⁶⁴Ge in the p3/2–f5/2–p1/2 shell model with a quadrupole force

⁶⁴Ge is modelled as four protons and four neutrons outside an inert ⁵⁶Ni core, in the finite basis of the orbits 1p3/2, 0f5/2 and 1p1/2 at ε = 0, 0.8 and 1.1 MeV. They interact only through the force −0.1 MeV·(r₁r₂/b²)² P₂(cos θ₁₂) between distinct nucleons, for oscillator orbitals of length b. Bound the ground-state energy E, the lowest of 28,503 levels.

Bounds are rounded outwards (lower ones down, upper ones up). Gaps come from the printed numbers, and each set of other percentages is rounded to sum to 100%, counting any unlisted rest.

Diagonal elements of the interaction V, in MeV:
p3/2–p3/2, J = 0…3: −0.41, −0.08, 0.24, −0.08
p3/2–f5/2, J = 1…4: −0.35, 0.10, 0.20, −0.15 (T = 0) and −0.30, −0.01, 0.31, −0.08 (T = 1)
p3/2–p1/2, J = 1, 2: −0.41, −0.08 (T = 0) and 0.41, 0.08 (T = 1)
f5/2–f5/2, J = 0…5: −0.46, −0.30, −0.05, 0.19, 0.23, −0.17
f5/2–p1/2, J = 2, 3: 0.06, −0.28 (T = 0) and −0.06, 0.28 (T = 1)
p1/2–p1/2, J = 0, 1: 0, 0
Between J = 0 pairs in p3/2, f5/2, p1/2, V ≈ [−0.41, −0.10, −0.57; −0.10, −0.46, −0.48; −0.57, −0.48, 0].

Average over all determinants of protons (p3/2)⁴, neutrons (p3/2)⁴. Pair counts times means of the unrounded V, isospin 0 then 1, are 10·(−0.081) + 18·0.135 for p3/2–p3/2. With Σε = 0, this centroid, which E can't exceed, is about 1.62.

H is the sum over 28 pairs of V + (ε₁ + ε₂)/7, whose lowest eigenvalues, with their (J, T), are at least −0.901 (0, 1), −0.865 (1, 0), −0.720 (1, 0) and −0.592 (2, 0). So E ≥ 28·(−0.901) ≥ −25.23. By Yang's bound one pair state holds at most 8·18/(2·24) = 3 pairs, so filling the multiplets gives E ≥ 9·(−0.901) + 9·(−0.865) + 9·(−0.720) + 1·(−0.592) ≥ −22.97.

Minimizing ⟨H⟩ over two-body density matrices that obey necessary conditions gives a lower bound. Coupled to good angular momentum, the matrix has 63 entries. D, Q and G require ⟨O†O⟩ ≥ 0 for O = aa, a†a† and a†a, and T1 and T2 require ⟨O†O + OO†⟩ ≥ 0 for a†a†a† and a†a†a, in blocks labelled by the rank and isospin of O. Where a row's optimum clearly violates a block not yet imposed, one is named.
conditions | blocks, largest size | E ≥ | gap | violated eigenvalue | time
D | 10, 5 | −25.22 | 396% | G(1, 0): −3.3 | 20 ms
DQ | 20, 5 | −25.18 | 395% | G(1, 0): −3.0 | 30 ms
DG | 22, 8 | −6.17 | 44% | T2(5/2, 1/2): −0.16 | 50 ms
DQG | 32, 8 | −6.17 | 44% | T2(5/2, 1/2): −0.16 | 70 ms
+T1 | 45, 22 | −6.07 | 42% | T2(5/2, 1/2): −0.16 | 0.2 s
+T2 | 60, 66 | −4.74 | 18% | – | 1 s
From above, Hartree–Fock (70 ms) gives −2.34 and diagonalization (28,503 states, 2 s) gives −3.79. So −4.74 ≤ E ≤ −3.79 MeV, with the lower bound from the +T2 row, whose own certificate isn't printed. Gaps to that upper bound are shares of 5.41 MeV, the trial state's gain below the centroid.

In the trial state, the DQG certificate's squares make up its gap of 2.38 MeV (D 74%, G 26%). Of its 12 G blocks, these matter most. Listed, from unrounded values, are the lowest eigenvalue at the DQ optimum, the MeV lost if the block is dropped, its squares' value in the trial state, and the main transitions in its leading square (where that is well determined).
block | eigenvalue | loss | value | transitions
(1, 0) | −3.00 | 5.4 | 0.11 | 50% p3/2→p3/2, 37% f5/2→f5/2, 11% f5/2→p3/2
(0, 1) | 0.56 | 1.7 | 0.06 | 38% p3/2→p3/2, 36% f5/2→f5/2, 26% p1/2→p1/2
(1, 1) | −0.67 | 1.5 | 0.32 | 44% f5/2→p3/2, 27% p1/2→p1/2, 16% f5/2→f5/2
(0, 0) | 1.33 | 0.084 | 0.05 | –
(2, 0) | −3.00 | 0.024 | 0.04 | 45% f5/2→p1/2, 37% p1/2→f5/2, 13% f5/2→p3/2
(3, 0) | −3.00 | 0.011 | 0.04 | 46% f5/2→f5/2, 20% p3/2→p3/2, 17% f5/2→p1/2

The orbits' occupations (uncertified), and the number of pairs in the fullest J = 0 isotriplet, with I the total spin:
optimum | p3/2 | f5/2 | p1/2 | pairs | ⟨I²⟩
DQ | 4.00 | 2.00 | 2.00 | 28.00 | −204.0
DQG | 3.22 | 3.49 | 1.29 | 1.78 | 1.0
+T1 | 3.05 | 3.89 | 1.06 | 2.20 | 0.4
+T2 | 3.47 | 3.90 | 0.63 | 1.75 | 0.3
Hartree–Fock | 3.52 | 3.59 | 0.88 | 1.15 | 22.0
diagonalization | 3.51 | 3.66 | 0.84 | 1.79 | 0

The lowest level of each of these spins, with the same H, has these two lower bounds and upper bound:
I | DQG | +T2 | E ≤
0 | −6.16 | −4.60 | −3.79
2 | −6.09 | −4.55 | −3.44
4 | −5.63 | −3.96 | −2.74
6 | −4.77 | −2.94 | −1.74
8 | −3.53 | −1.42 | −0.36
10 | −1.86 | 0.70 | 1.54
These figures can't order I = 2 or 4 against I = 0. Above the I = 0 level, I = 6 lies at 0.85 to 2.86, I = 8 lies at 2.37 to 4.24 and I = 10 lies at 4.49 to 6.14 MeV.